Two coupled potential curves

(a) A particle on the line with two internal states has H = −d²/dx² + [[V₁, C], [C, V₂]] (ħ²/2m = 1), with V₁ = x², V₂ = x² − 2x + 1 and C = 1/2. Enclose its lowest energy E₀.
(b) As in (a), with C = 2.

Bounds are rounded outwards (lower ones down, upper ones up). Gaps and percentages come from the rounded numbers as printed.

(a) Each channel obeys −d²/dx² ≥ W′ − W² with a W of its own. So with Uᵢ = Vᵢ + Wᵢ′ − Wᵢ², H ≥ E if U₁ > E and (U₁ − E)(U₂ − E) ≥ C² everywhere.

The uncoupled oscillators' W₁ = x and W₂ = x − 1 give the constants 1 and 1, so E₀ ≥ 1 − √(1/4) = 1/2 = 0.5.

Take W₁ = 15x/16 − 1/8 and W₂ = 15x/16 − 13/16, and E = 9/16. Then
  U₁ − E = 31x²/256 + 15x/64 + 23/64 = (31/256)(x + 30/31)² + 61/248
  U₂ − E = 31x²/256 − 61x/128 + 183/256
  (U₁ − E)(U₂ − E) − C² = 961x⁴/65536 − 961x³/32768 + 1205x²/65536 − 61x/16384 + 113/16384 = (961/65536)x²(x − 1)² + (61/16384)(x − 1/2)² + 391/65536
so E₀ ≥ 9/16 = 0.5625.

Upper bound. Put exp(−a(x − bᵢ)²/2) in channel i, with overlap exp(−a(b₁ − b₂)²/4). For a = 15/16, b₁ = 5/32 and b₂ = 7/8, the channels' energies are 15/32 + 8/15 + 25/1024 = 15767/15360 and 15/32 + 8/15 + 1/64 = 977/960, and their coupling is e^(−7935/65536)/2. So E₀ ≤ 31399/30720 − √((9/2048)² + e^(−7935/32768)/4) < 0.5791.

So 0.5625 ≤ E₀ ≤ 0.5791, a gap of 2.0% of the height above the lower adiabatic curve's minimum (0.829). Numerically (uncertified) E₀ ≈ 0.57868. On the same scale the lower bounds 0.5000 and 0.5625 miss it by 9.5% and 2.0%, and the upper by 0.051%.

(b) The uncoupled oscillators' W₁ = x and W₂ = x − 1 give the constants 1 and 1, so E₀ ≥ 1 − √4 = −1.

Take W₁ = W₂ = 13x/15 − 13/30, and E = −9/10. Then
  U₁ − E = 56x²/225 + 169x/225 + 1421/900 = (56/225)(x + 169/112)² + 3401/3360
  U₂ − E = 56x²/225 − 281x/225 + 2321/900
  (U₁ − E)(U₂ − E) − C² = 3136x⁴/50625 − 6272x³/50625 + 1633x²/16875 − 1763x/50625 + 58141/810000 = (x − 1/2)²[(3136/50625)(x − 1/2)² + 13/3375] + 241/3600
so E₀ ≥ −9/10 = −0.9.

Take W₁ = 14x/15 − 3/10 and W₂ = 14x/15 − 19/30, and E = −17/20. Then
  U₁ − E = 29x²/225 + 14x/25 + 127/75 = (29/225)(x + 63/29)² + 472/435
  U₂ − E = 29x²/225 − 184x/225 + 536/225
  (U₁ − E)(U₂ − E) − C² = 841x⁴/50625 − 1682x³/50625 + 3409x²/50625 − 856x/16875 + 572/16875 = (841/50625)x²(x − 1)² + (856/16875)(x − 1/2)² + 358/16875
so E₀ ≥ −17/20 = −0.85.

For a = 15/16, b₁ = 5/16 and b₂ = 11/16, the channels' energies are 15/32 + 8/15 + 25/256 = 4223/3840 and 15/32 + 8/15 + 25/256 = 4223/3840, and their coupling is 2e^(−135/4096). So E₀ ≤ 4223/3840 − √(4e^(−135/2048)) < −0.8354.

So −0.8500 ≤ E₀ ≤ −0.8354, a gap of 1.6% of the height above the lower adiabatic curve's minimum (0.914). Numerically (uncertified) E₀ ≈ −0.83574. On the same scale the lower bounds −1.0000, −0.9000 and −0.8500 miss it by 18%, 7.0% and 1.6%, and the upper by 0.037%.